Forces and potentials from energy bounds for ¹Σg⁺, ³Σu⁺ and ¹Σu⁺ in LiH₂³⁺ (line, R = 1.25 bohr)

Two electrons move in the continuum around fixed nuclei: H(1), Li and H(2) lie on a line in that order, with spacing R, where R = 1.25. In atomic units Ĥ = h₁ + h₂ + 1/r₁₂, with h = −∇²/2 − 1/r_H(1) − 3/r_Li − 1/r_H(2). Energies omit the nuclear repulsion, 2·3/1.25 + 1/2.5 = 5.2. The point group is D∞h, of whose rotations about the z axis only multiples of 45° are used to sort the states. In each of the sectors ¹Σg⁺ (totally symmetric), ³Σu⁺ (transforming like z) and ¹Σu⁺, the levels are E₀ ≤ E₁ ≤ …, with each multiplet counted once. What does an enclosure of E₀ prove about the exact state?

Bounds are rounded outwards (lower ones and ρ down, upper ones up), and the factor 2λ + 2c − s is rounded up. Relative widths come from the printed numbers.

Certified lower bounds on the levels of h include −6.105 (1σg), −2.914 (1σu), −2.462 (2σg), −1.562 (3σg), −1.293 (2σu) and −0.844 (3σu). Their sums bound the levels of Ĥ, as the repulsion is positive. Bazley's projection, 1/r₁₂ ≥ (Q r₁₂ Q)⁻¹ with Q spanned by the pairs of 43 orbitals, restores part of it:

sector | some low configurations without repulsion | Bazley's E₀ ≥ | Bazley's E₁ ≥
¹Σg⁺ | (1σg)² −12.210, 1σg 2σg −8.567, 1σg 3σg −7.667 | −10.611 | −7.775
³Σu⁺ | 1σg 1σu −9.019, 1σg 2σu −7.398, 1σg 3σu −6.949 | −8.263 | −6.996
¹Σu⁺ | 1σg 1σu −9.019, 1σg 2σu −7.398, 1σg 3σu −6.949 | −8.160 | −6.973

A normalized ψ of K correlated Gaussians has λ = ⟨Ĥ⟩ and r = (Ĥ − λ)ψ. Even with half its kinetic energy, h is certified to stay above −11.1. So with T the electrons' kinetic energy and any s > 0, Ĥ + c ≥ (T + s)/2 for c = 22.2 + s/2. Given ρ ≤ E₁ and μ ≥ ⟨r|(Ĥ + c)⁻¹|r⟩, the weighted Temple inequality bounds λ − E₀ by ε = μ(ρ + c)/(ρ − λ). Where Bazley's bound on E₀ is closer, ε is the distance to that. The part χ of ψ orthogonal to the exact state lies above ρ and has ⟨χ|Ĥ − E₀|χ⟩ ≤ ε, so ‖χ‖² ≤ b = ε/(ρ − λ) and ⟨χ|T|χ⟩ ≤ τ = 2ε + (2λ + 2c − s)b. By hydrogen's inequality ⟨χ|1/r|χ⟩ ≤ ‖χ‖‖∇χ‖, its 1/r₁₂ is at most √(bτ), and its Σ1/r over both electrons twice that. For an operator A ≥ 0, √⟨A⟩ obeys the triangle inequality, so the exact mean lies between the two values (√⟨ψ|A|ψ⟩ ± √⟨χ|A|χ⟩)², once the larger is divided by 1 − b. Each step is rounded outwards, with μ covering the rounding of λ, and each ± has one more unit in its last digit for the rounding of the root before it.

¹Σg⁺ has ρ = −7.775, s = 5 and c = 24.7. Some smaller bases give:

K | λ | μ | ε | b | τ | √(T in ψ) ± √τ | exact T
16 | −10.4873 | 0.00417 | 0.0261 | 0.00963 | 0.278 | 2.706 ± 0.529 | [4.7, 10.6]
32 | −10.48883 | 0.000370 | 0.00231 | 0.000852 | 0.0246 | 2.707 ± 0.158 | [6.4, 8.3]
64 | −10.488971 | 2.28×10⁻⁵ | 0.000143 | 5.27×10⁻⁵ | 0.00153 | 2.7065 ± 0.0393 | [7.11, 7.54]

At K = 128 (18 s), λ = −10.48897948 and μ = 1.60×10⁻⁶. Rounding up, ε = 0.00000998, b = 0.00000998/2.71397948 = 3.68×10⁻⁶, τ = 2·0.00000998 + 23.43·3.68×10⁻⁶ = 0.000107 and √(bτ) = 1.99×10⁻⁵.

A | mean in ψ | its root ± √(bound in χ) | exact mean | relative width
T | 7.32517 | 2.7065 ± 0.0105 | [7.26, 7.39] | 1.8%
1/r₁₂ | 1.571158 | 1.25346 ± 0.00448 | [1.559, 1.583] | 1.5%
Σ1/r_H(1) | 1.624072 | 1.27439 ± 0.00632 | [1.608, 1.641] | 2.0%
Σ1/r_Li | 5.379054 | 2.31928 ± 0.00632 | [5.349, 5.409] | 1.1%

³Σu⁺ has ρ = −6.996, s = 5 and c = 24.7. Some smaller bases give:

K | λ | μ | ε | b | τ | √(T in ψ) ± √τ | exact T
32 | −8.2524 | 0.000732 | 0.0104 | 0.00828 | 0.252 | 2.429 ± 0.503 | [3.7, 8.7]
64 | −8.252737 | 5.60×10⁻⁵ | 0.000789 | 0.000628 | 0.0191 | 2.429 ± 0.140 | [5.2, 6.7]
128 | −8.2527571 | 4.85×10⁻⁶ | 0.0000684 | 5.45×10⁻⁵ | 0.00166 | 2.4292 ± 0.0409 | [5.70, 6.11]

At K = 256 (87 s), λ = −8.2527587 and μ = 9.13×10⁻⁷. Rounding up, ε = 0.0000129, b = 0.0000129/1.2567587 = 1.03×10⁻⁵, τ = 2·0.0000129 + 27.90·1.03×10⁻⁵ = 0.000314 and √(bτ) = 5.69×10⁻⁵.

A | mean in ψ | its root ± √(bound in χ) | exact mean | relative width
T | 5.90107 | 2.4292 ± 0.0179 | [5.81, 5.99] | 3.1%
1/r₁₂ | 0.730858 | 0.85490 ± 0.00756 | [0.717, 0.744] | 3.7%
Σ1/r_H(1) | 1.79118 | 1.3383 ± 0.0108 | [1.762, 1.821] | 3.3%
Σ1/r_Li | 3.76744 | 1.9410 ± 0.0108 | [3.725, 3.810] | 2.3%

¹Σu⁺ has ρ = −6.973, s = 5 and c = 24.7. Some smaller bases give:

K | λ | μ | ε | b | τ | √(T in ψ) ± √τ | exact T
32 | −8.1338 | 0.000867 | 0.0133 | 0.0115 | 0.351 | 2.447 ± 0.594 | [3.4, 9.4]
64 | −8.13424 | 8.21×10⁻⁵ | 0.00126 | 0.00109 | 0.0332 | 2.447 ± 0.184 | [5.1, 7.0]
128 | −8.134276 | 7.05×10⁻⁶ | 0.000108 | 9.31×10⁻⁵ | 0.00284 | 2.4472 ± 0.0534 | [5.73, 6.26]

At K = 256 (87 s), λ = −8.1342790 and μ = 8.50×10⁻⁷. Rounding up, ε = 0.0000130, b = 0.0000130/1.1612790 = 1.12×10⁻⁵, τ = 2·0.0000130 + 28.14·1.12×10⁻⁵ = 0.000342 and √(bτ) = 6.19×10⁻⁵.

A | mean in ψ | its root ± √(bound in χ) | exact mean | relative width
T | 5.98875 | 2.4472 ± 0.0186 | [5.89, 6.09] | 3.3%
1/r₁₂ | 0.804440 | 0.89691 ± 0.00788 | [0.790, 0.819] | 3.6%
Σ1/r_H(1) | 1.76280 | 1.3277 ± 0.0113 | [1.732, 1.793] | 3.5%
Σ1/r_Li | 3.80062 | 1.9495 ± 0.0113 | [3.756, 3.845] | 2.3%

The total energy E is E₀ ∈ [λ − ε, λ] plus the centres' own 5.2. The virial theorem gives the force on a uniform stretch, −R dE/dR = E + ⟨T⟩:

state | E | E + ⟨T⟩ | dE/dR | the frame tends to
¹Σg⁺ | [−5.2890, −5.2889] | [1.9710, 2.1011] | [−1.69, −1.57] | expand
³Σu⁺ | [−3.0528, −3.0527] | [2.7572, 2.9373] | [−2.35, −2.20] | expand
¹Σu⁺ | [−2.9343, −2.9342] | [2.9557, 3.1558] | [−2.53, −2.36] | expand

The exact means are ordered (with overlapping ones in braces) as follows.
T: {³Σu⁺, ¹Σu⁺} < ¹Σg⁺
1/r₁₂: ³Σu⁺ < ¹Σu⁺ < ¹Σg⁺
Σ1/r_H(1): ¹Σg⁺ < {¹Σu⁺, ³Σu⁺}
Σ1/r_Li: {³Σu⁺, ¹Σu⁺} < ¹Σg⁺